Moment hierarchy for the spin-2 Heisenberg model on the hexaboride net, J = (0.5, −1)

Spins 2 sit on the infinite hexaboride net (octahedra joined into a cubic array). Its 3D cell has six sites (A1 to A6), and A3(1,0,0) is A3 shifted by (1,0,0) cells. Each cell's 15 bonds form two symmetry classes:
class 1, J₁ = 0.5: A1–A2, A1–A4, A1–A5, A1–A6, A2–A3, A2–A4, A2–A6, A3–A4, A3–A5, A3–A6, A4–A5, A5–A6 (making octahedra)
class 2, J₂ = −1: A1–A3(1,0,0), A2–A5(0,−1,0), A4–A6(0,0,1) (making dimers)
H = Σ J Sᵢ·Sⱼ counts each bond once, with ħ = 1. Bound the ground-state energy per site, e.

Bounds and proved ranges are rounded outwards (lower ends down, upper ends up), and a tiny safety margin can shift even round values. Gaps and percentages come from the printed numbers.

Let c₁, c₂ be the means of ⟨S·S⟩ over each class. Then e = c₁ − 0.5 c₂. Adding angular momenta shows −c₂ ≥ −4 on a bond and 3c₁ ≥ −9 on a triangle (A1, A2, A6). Multiplying by 0.5 and 1/3 and summing gives e ≥ −5.0000.

Any state bounds e from above. These repeat a unit along the given cell vectors, perhaps with commuting or disjoint gates on top, so that interval arithmetic can evaluate them on the infinite lattice.
optimized unit | repeated by | e ≤
six unentangled spins | (1,0,0) (0,1,0) (0,0,1) | −4 + 10⁻⁶
six spins with 15 commuting gates exp(−iθSᶻSᶻ), one a bond, in local axes | (1,0,0) (0,1,0) (0,0,1) | −4.1308
one 6-site cluster | (1,0,0) (0,1,0) (0,0,1) | −4.0407
two 6-site clusters joined by six 2-site gates | (1,1,0) (1,0,1) (0,1,1) | −4.1323

The matrix ⟨P†Q⟩ over any list of operators is positive semidefinite in every state. A ground state averaged over symmetries keeps its energy, so entries can be equated under translations and 48 point operations, and many vanish or coincide by spin symmetries and time reversal. Optimizing over the remaining entries, or moments, is a semidefinite program, whose dual certificate is verified in interval arithmetic. The list is centred on A1, with 1 included, and reach is the sum of an operator's sites' distances from the centre, in bonds. For example, with A1, A2, A3(1,0,0) as sites 0 to 2, the matrix's real part, summed over components, includes
P \ Q | S₀ | S₁ | S₂ | iS₀×S₁ | iS₀×S₂
S₀ | 6 | c₁ | c₂ | −c₁ | −c₂
S₁ | c₁ | 6 | ⟨S₁·S₂⟩ | c₁ | 0
S₂ | c₂ | ⟨S₁·S₂⟩ | 6 | 0 | c₂
iS₀×S₁ | −c₁ | c₁ | 0 | 36 − c₁ − ⟨(S₀·S₁)²⟩ | 6⟨S₁·S₂⟩ − Re⟨(S₀·S₁)(S₀·S₂)⟩
iS₀×S₂ | −c₂ | 0 | c₂ | 6⟨S₁·S₂⟩ − Re⟨(S₀·S₁)(S₀·S₂)⟩ | 36 − c₂ − ⟨(S₀·S₂)²⟩

rung | operators added (how many) | moments | e ≥ | relative gap to −4.1323 | uncertified c₁, c₂ | seconds
1 | Sᵢ to reach 1 (6) | 4 | −6.0001 | 45% | −3.00, 6.00 | <0.1
2 | Sᵢ to reach 4 (74) | 64 | −6.0001 | 45% | −3.00, 6.00 | <0.1
3 | Sᵢ·Sⱼ on bonds to reach 8 (143) | 268 | −6.0001 | 45% | −3.00, 6.00 | 0.2
4 | Sᵢ×Sⱼ on bonds to reach 6 (66) | 427 | −4.3508 | 5.3% | −2.38, 3.94 | 0.5
5 | rank-2 SᵢSⱼ on bonds to reach 6 (66) | 427 | −4.3508 | 5.3% | −2.38, 3.94 | 0.5
6 | products of spins two steps apart to reach 3 (69) | 802 | −4.2652 | 3.2% | −2.32, 3.89 | 1
7 | three-spin products to reach 3 (104) | 1304 | −4.2486 | 2.8% | −2.30, 3.89 | 2
8 | Sᵢ to reach 6 (213); Sᵢ·Sⱼ on bonds to reach 11 (384); Sᵢ×Sⱼ on bonds to reach 8 (143); rank-2 SᵢSⱼ on bonds to reach 10 (271); products of spins two steps apart to reach 5 (186) | 4317 | −4.2344 | 2.5% | −2.29, 3.89 | 46
Rank 2 is the symmetric traceless part of the tensor product, and pairs two steps apart get all three products. Three-spin products live on connected triples, as Sᵢ(Sⱼ·Sₖ) and Sᵢ·(Sⱼ×Sₖ). The levels of a bond require −c₂ ≥ −4, but rungs 1, 2 and 3 have −6.00, −6.00 and −6.00. Rung 4 has −3.94.

Starting from rung 7's −4.2486, each group of operators is either dropped or extended by one shell, and the extensions' gains were used to choose rung 8:
operators | e ≥ if dropped | next reach (how many) | moments | e ≥ if extended
Sᵢ | −4.2793 | 5 (131) | 1585 | −4.2437
Sᵢ·Sⱼ on bonds | −4.2556 | 9 (227) | 1502 | −4.2485
Sᵢ×Sⱼ on bonds | −4.3061 | 7 (119) | 1589 | −4.2427
rank-2 SᵢSⱼ on bonds | −4.2486 | 7 (119) | 1589 | −4.2486
products of spins two steps apart | −4.2653 | 4 (162) | 1697 | −4.2452
three-spin products | −4.2652 | 4 (160) | 1508 | −4.2476
Dropping Sᵢ×Sⱼ on bonds costs most, 0.0575 or 49% of that rung's gap. Of the extensions that were run, that of Sᵢ×Sⱼ on bonds gains most, 0.0059 or 5.1% of that rung's gap.

Rung 8 raises the −5.0000 worked out above to −4.2344, with a separate certificate that isn't printed. So −4.2344 ≤ e ≤ −4.1323, which is 0.1323 to 0.2344 below the unentangled state's −4. Minimizing and maximizing a mean under rung 7 and e ≤ −4.1323 bounds it too.
symmetry-averaged mean | rung 8, uncertified | best trial state | proved range
c₁ | −2.291 | −2.197 | −2.400 to −2.132 (valid, but the solve stopped short)
c₂ | 3.886 | 3.872 | ≥ 3.466
S·S on A1–A3 (2 steps) | 3.978 | not run | ≥ 3.425
S·S on A1–A2(1,0,0) (2 steps) | −2.033 | not run | −2.202 to −1.731 (valid, but the solve stopped short)
S·S on A1–A2(1,1,0) (3 steps) | −1.985 | not run | −2.304 to −1.121
S·S on A1–A1(1,0,0) (3 steps) | 3.821 | not run | ≥ 2.948
S·S on A1–A3(1,1,0) (4 steps) | 1.528 | not run | not run

At other values of the spin S, rung 7 and a state with commuting gates, its repeating unit and angles chosen afresh for each row, give these bounds, beside the rung's uncertified means, all divided by S²:
S | e/S² ≥ | e/S² ≤ | relative gap | c₁ | c₂ | S·S on A1–A3
1/2 | −1.2885 | −1.1376 | 13% | −0.86 | 0.86 | 0.98
1 | −1.1320 | −1.0665 | 6.1% | −0.66 | 0.94 | 0.99
3/2 | −1.0846 | −1.0438 | 3.9% | −0.60 | 0.96 | 0.99
5/2 | −1.0491 | −1.0260 | 2.3% | −0.56 | 0.98 | 1.00
3 | −1.0406 | −1.0216 | 1.9% | −0.55 | 0.98 | 1.00